Laser alignment of thiirane at 200 GW/cm²

Treat thiirane (SMILES C1CS1) as a rigid rotor with polarizabilities 7.76, 6.31 and 5.79 Å³ along its principal axes of inertia a, b and c (B3LYP/def2-SVPD), in a linearly polarized, nonresonant laser. With no angular momentum about the polarization, a state is a function of the polarization's direction n = (x, y, z) in that frame. In GHz, with L = −i n×∇ on the unit sphere, rounded rotational constants, a coupling of 0.3163 per Å³·GW/cm² and an isotropic shift dropped,

H = 21.9 L_x² + 10.6 L_y² + 7.94 L_z² − 125x² − 33y².

Ignoring nuclear spin, bound the ground level E, the distance δ to the lowest level that is odd under n → −n, and the alignment ⟨x²⟩. All claims are about this model, not about experiment.

Bounds, including derived ones, are rounded outwards (lower ones down, upper ones up). Percentages come from the printed numbers.

Write X = x², Y = y² and Z = z², so that X + Y + Z = 1. Since ‖(iL_x − w·yz)ψ‖² ≥ 0, L_x² ≥ w(Z − Y) − w²YZ for any real w, and cyclically for the other axes. The choices w = (−0.256, 2.784, −2.79) give

21.9 L_x² ≥ −5.6064(Z − Y) − 1.4352384YZ,
10.6 L_y² ≥ 29.5104(X − Z) − 82.1569536ZX,
7.94 L_z² ≥ −22.1526(Y − X) − 61.805754XY,

so H ≥ U ≈ −73.337X − 49.546Y − 35.117Z − 1.435YZ − 82.157ZX − 61.806XY. A quadratic on a triangle is lowest at a corner, or at a stationary point of an edge or of the inside. The corners give −73.337, −49.546 and −35.117, and the stationary points −79.211 at (0.733, 0, 0.267) and −79.182 at (0.692, 0.308, 0). Hence E ≥ −79.22, where the potential alone gives −125.

The table shows what each square is worth, with the other w's optimized again. If the w's add to zero, U is the local energy of the exponential of a quadratic form, as in Barta's method. Slack is the distance to the best upper bound below, −73.122542770, relative to the zero-point energy 51.9.

choice | bound | slack
all three free | −79.22 | 12%
sum zero: (−0.122, 2.84, −2.718) | −79.23 | 12%
without 21.9 L_x² | −79.29 | 12%
without 10.6 L_y² | −94.9 | 42%
without 7.94 L_z² | −89.1 | 31%

Here the third free parameter gains almost nothing over Barta's form.

From above, |x|² has ⟨x²⟩ = 5/7 and energy 18.54·4/3 − 125·5/7 − 33/7, so E ≤ −69.28, too high by 7.4% of the zero-point energy. To converge, keep the spherical harmonics of one parity up to degree J (Ritz's upper bound), and among the rest replace the potential by −125. That lowers H and leaves only degree J + 2 coupled, while higher degrees lie above 7.94(J + 4)(J + 5) − 125.

J (even, odd) | E | odd level | δ | time
0, 1 | [−95, −52] | [−77, −63] | [−25, 32] | 8 ms
2, 3 | [−73.6, −71.9] | [−70.65, −70.42] | [1.2, 3.2] | 8 ms
4, 5 | [−73.125, −73.110] | [−70.6050, −70.6038] | [2.505, 2.522] | 10 ms
6, 7 | [−73.122546, −73.122508] | [−70.6047989, −70.6047971] | [2.51770, 2.51775] | 20 ms
8, 9 | [−73.122542814, −73.122542770] | [−70.604798717, −70.604798710] | [2.51774, 2.51775] | 20 ms

This passes the three squares at J = 2. Without the laser δ would be 18.54, so it is now 0.14 of that. E is concave in the coefficient 125 of −x², with slope −⟨x²⟩. It is at least −72.4472 at 124 and −73.7999 at 126, and at most −73.1225 midway. So (−72.4472 + 73.1225)/1 ≤ ⟨x²⟩ ≤ (−73.1225 + 73.7999)/1, and the a axis of thiirane has 0.6753 ≤ ⟨x²⟩ ≤ 0.6774. The last Ritz state has means (0.676, 0.166, 0.158) for (X, Y, Z), uncertified.

Gaps and ratios use the printed bounds unless stated. Intermediate decimals and uncertified values are each rounded from full precision.